Ground-space overlaps and the gap of a qubit chain with a matrix-product ground state

On an infinite chain with the states |0⟩, |1⟩, Ω has amplitudes ⋯A(s₁)A(s₂)⋯, where
A(0) = [[1,1], [3,2]]
A(1) = [[1,−2], [3,3]]
In H = Σhᵢ, each h projects 3 adjacent sites on the kernel of their density matrix in Ω. Bound the bulk gap Δ.

All bounds are rounded outwards (lower ones down, upper ones up). Percentages come from the printed bounds.

The entries of A(s₁)A(s₂)A(s₃) give the 3-site states that occur in Ω:
(1,1): 13|000⟩ + 13|001⟩ + 7|010⟩ + 7|011⟩ − 14|100⟩ − 14|101⟩ − 29|110⟩ − 29|111⟩
(1,2): 10|000⟩ + |001⟩ + 6|010⟩ − 5|011⟩ − 11|100⟩ + |101⟩ − 21|110⟩ − 14|111⟩
(2,1): 30|000⟩ + 30|001⟩ + 9|010⟩ + 9|011⟩ + 39|100⟩ + 39|101⟩ + 21|110⟩ + 21|111⟩
(2,2): 23|000⟩ + 3|001⟩ + 9|010⟩ − 18|011⟩ + 30|100⟩ + 3|101⟩ + 18|110⟩ − 15|111⟩
They span 4 of 8 dimensions. Products of length 2 span all 2×2 matrices and 3 sites have exactly 4 zero-energy states. So on any longer stretch those differ only by their end indices, and Ω is the infinite chain's only one.

Lower bounds. Let εₘ be the least nonzero level of m consecutive terms with open ends. Terms more than 2 apart commute, so their products are ≥ 0, and ‖h‖ ≤ 1. Squaring the block and adding its translates, as Knabe did, then gives Δ ≥ (mεₘ − 2²)/(m − 2), which no length below makes positive. A semidefinite program also finds a γ for which H² − γH splits into positive m-term pieces and positive distant products, so Δ ≥ γ.
m | largest matrix | εₘ ≥ | unknowns in the program | γ | seconds
3 | 32 | 0.3092 | 78 | 0.0540 | 0.02
4 | 64 | 0.2949 | 406 | 0.172 | 0.1
5 | 128 | 0.2632 | 1830 | 0.249 | 2
6 | 256 | 0.2861 | 7750 | 0.265 | 71
7 | 512 | 0.2872 | – | not run | 0.2
8 | 1024 | 0.2784 | – | not run | 1

The transfer map E(X) = ΣA(s)XA(s)ᵀ is [[2,−1,−1,5], [6,5,−3,−4], [6,−3,5,−4], [18,15,15,13]] on X₁₁,X₁₂,X₂₁,X₂₂. From (x − 8)(x − 16)(x² − x + 82) = 0 its top eigenvalue is λ = 16, with left eigenvector L = [[27,12], [12,13]] and right R = [[3,−1], [−1,8]]. The next in modulus is 9.06e^(±0.48πi), so the correlation length is 1.76.

Inner products of n-site ground states are entries of Eⁿ:
E²: [[82,71,71,83], [−48,−32,−96,−30], [−48,−96,−32,−30], [450,207,207,139]]
E³: [[2510,1305,1305,921], [−1404,−274,−786,−118], [−1404,−786,−274,−118], [5886,2049,2049,2401]]
E⁴: [[37258,13915,13915,14083], [−11292,622,−3474,−4314], [−11292,−3474,622,−4314], [79578,34227,34227,44251]]
They fix δ = ‖G_XY G_YZ − G_XYZ‖, where G projects on the zero-energy states of adjacent stretches X, Y, Z. Following Fannes, Nachtergaele and Werner, cover the chain by blocks XY of m terms, s = |X| = |Z| sites apart. Each is at least εₘ(1 − G), and those projectors add up to an operator with gap at least 1 − 2δ. Averaging over the s placements gives Δ ≥ (s/m)εₘ(1 − 2δ):
3+2+3 sites: δ ≤ 0.536, no bound
3+3+3 sites: δ ≤ 0.314, Δ ≥ (3/4)·0.2949·0.372 ≥ 0.0822
4+3+4 sites: δ ≤ 0.307, Δ ≥ (4/5)·0.2632·0.386 ≥ 0.0812
4+4+4 sites: δ ≤ 0.123, Δ ≥ (4/6)·0.2861·0.754 ≥ 0.143
5+4+5 sites: δ ≤ 0.118, Δ ≥ (5/7)·0.2872·0.764 ≥ 0.156
5+5+5 sites: δ ≤ 0.093, Δ ≥ (5/8)·0.2784·0.814 ≥ 0.141
Nachtergaele's martingale method instead sorts an excitation by the leftmost site Z at which it leaves the ground space. If YZ has n sites and m terms, X is infinite and δ√n < 1, then Δ ≥ εₘ(1 − δ√n)²/m:
∞+4+1 sites: δ ≤ 0.136, δ√5 ≤ 0.305, Δ ≥ 0.3092·0.695²/3 ≥ 0.0497
∞+5+1 sites: δ ≤ 0.0967, δ√6 ≤ 0.237, Δ ≥ 0.2949·0.763²/4 ≥ 0.0429
∞+6+1 sites: δ ≤ 0.0529, δ√7 ≤ 0.14, Δ ≥ 0.2632·0.86²/5 ≥ 0.0389
∞+7+1 sites: δ ≤ 0.0338, δ√8 ≤ 0.096, Δ ≥ 0.2861·0.904²/6 ≥ 0.0389
∞+8+1 sites: δ ≤ 0.015, δ√9 ≤ 0.045, Δ ≥ 0.2872·0.955²/7 ≥ 0.0374
∞+9+1 sites: δ ≤ 0.00961, δ√10 ≤ 0.031, Δ ≥ 0.2784·0.969²/8 ≥ 0.0326

One site has density matrix [[29,12], [12,27]]/56. A single mode Σₓe^(ikx)(Oₓ − ⟨O⟩)Ω is orthogonal to Ω, so Δ is at most its energy f/S, where f and S are the Fourier sums over all x of ⟨O₀†HOₓ⟩ and of the connected Cₓ = ⟨O₀†Oₓ⟩. Cₓ and S come from unrounded values. Leaving out each O that repeats a bound:
O | ⟨O⟩ | C₀, C₁, C₂ | f | k | S | Δ ≤
|0⟩⟨0| | 29/56 | 783/3136, 0.0839, 0.0190 | 0.377 + 0.178 cos k + 0.101 cos 2k | π/3 | 0.384 | 1.09
|0⟩⟨1| | 3/14 | 171/392, 27/6272, 27/6272 | 0.737 − 0.0204 cos k + 0.0656 cos 2k | 0 | 0.582 | 1.35
|1⟩⟨0| | 3/14 | 185/392, 27/6272, 27/6272 | 0.576 − 0.159 cos k + 0.0701 cos 2k | 0 | 0.617 | 0.790
Optimizing a plane wave of one tensor that replaces the A's on 1, 2, 3, 4, 5, 6 sites (4, 8, 16, 32, 64, 128 parameters, 0.1 s) gives Δ ≤ 0.287, 0.286, 0.278, 0.276, 0.276, 0.276 at k = 11π/24.

So 0.265 ≤ Δ ≤ 0.276, a width of 4.0% of the upper bound. Overlapping blocks reach 57% of the upper bound, and the martingale method 18%.